Bounds on the spin states of a ligand-bridged pair of spin-1/2 ions

The cluster has three orbitals and four electrons, with model parameters in eV:
- ions A and B: orbital d₁ at ε = 0; U = 4
- ligand L: orbital p at ε = −4; U = 4
Each atom has Σ εᵢnᵢ + U Σ nᵢ↑nᵢ↓. The hopping −t Σσ (c†ᵢσ cⱼσ + h.c.) has t = 1 for A(d₁)–L(p) and B(d₁)–L(p).

E(S) is this finite model's lowest energy with total spin S, measured from −4 eV, the rounded minimum without hopping. Which spin is lowest, and how much of the Hilbert space does a proof need?

Bounds are rounded outwards (lower ones down, upper ones up, after a tiny safety margin that can shift even round values). Unless stated otherwise, differences and percentages come from the printed numbers, and those marked ≤ are rounded up.

Write n(s) for an atom with n electrons and spin s. The atomic multiplets used below are
- A and B: 0(0) at 0; 1(1/2) at 0; 2(0) at 4
- L: 0(0) at 0; 1(1/2) at −4; 2(0) at −4

Sort the states of spin S into classes by the multiplet on each atom, merging classes that differ by a symmetry of the bond pattern. If a state's parts have lengths xₖ, then ⟨H⟩ ≥ Σ fₖxₖ² − 2Σ τₖₗxₖxₗ, where fₖ is class k's atomic energy and τₖₗ, for l < k, is the norm of the hopping between two classes. So this comparison matrix's lowest eigenvalue bounds E(S) from below. The matrix has four classes for S = 0 and two classes for S = 1.

class | A L B | f | τ to earlier rows, S = 0 | τ to earlier rows, S = 1 | x² at the bound, S = 0 | true weight
1 | 1(1/2) 2(0) 1(1/2) | 0 | – | – | 0.864 | 0.864
2 | 2(0) 1(1/2) 1(1/2) | 4 | 1.41 to 1 | 1.41 to 1 | 0.121 | 0.121
3 | 2(0) 2(0) 0(0) | 4 | 1.41 to 2 | no such state | 0.012 | 0.012
4 | 2(0) 0(0) 2(0) | 12 | 2.00 to 2 | no such state | 0.003 | 0.003

With their entries unrounded, the matrices' lowest eigenvalues are at least −0.5306 and −0.4495. Next, keep all states below a cut in f. Alone they give an upper bound. Keeping their coupling to the rest, whose own block is replaced by floors from its comparison matrix, gives a lower bound. For S = 0 the cuts keep 1 and 5 of 6 states. The last row is a verified diagonalization, and the others took 0.03 s in all.

method | E(0) | E(1)
classes by charge alone | ≥ −0.531 | ≥ −0.450
classes by multiplet | ≥ −0.531 | ≥ −0.450
cut at 1 eV | [−0.531, 0.001] | [−0.450, 0.001]
cut at 6 eV | [−0.531, −0.493] | [−0.450, −0.449]
all states | [−0.5306, −0.5305] | [−0.4495, −0.4494]

For S = 0 the multiplet bound is tight to 10⁻⁶ eV before rounding. The ground state is a singlet, and the triplet is 81.0 to 81.2 meV higher. Given its upper bound, the rows down to classes by charge alone already exclude the other spin shown.

With every hopping scaled, the bound by multiplet and a numerical eigenvector give these brackets.

factor | E(0) | E(1) | width/|E(0)|
0.25 | [−0.03141, −0.03140] | [−0.03101, −0.03100] | ≤0.04%
0.5 | [−0.12743, −0.12742] | [−0.12133, −0.12132] | ≤0.01%
1.5 | [−1.22269, −1.22268] | [−0.91548, −0.91547] | ≤0.01%
2 | [−2.15083, −2.15082] | [−1.46411, −1.46410] | ≤0.01%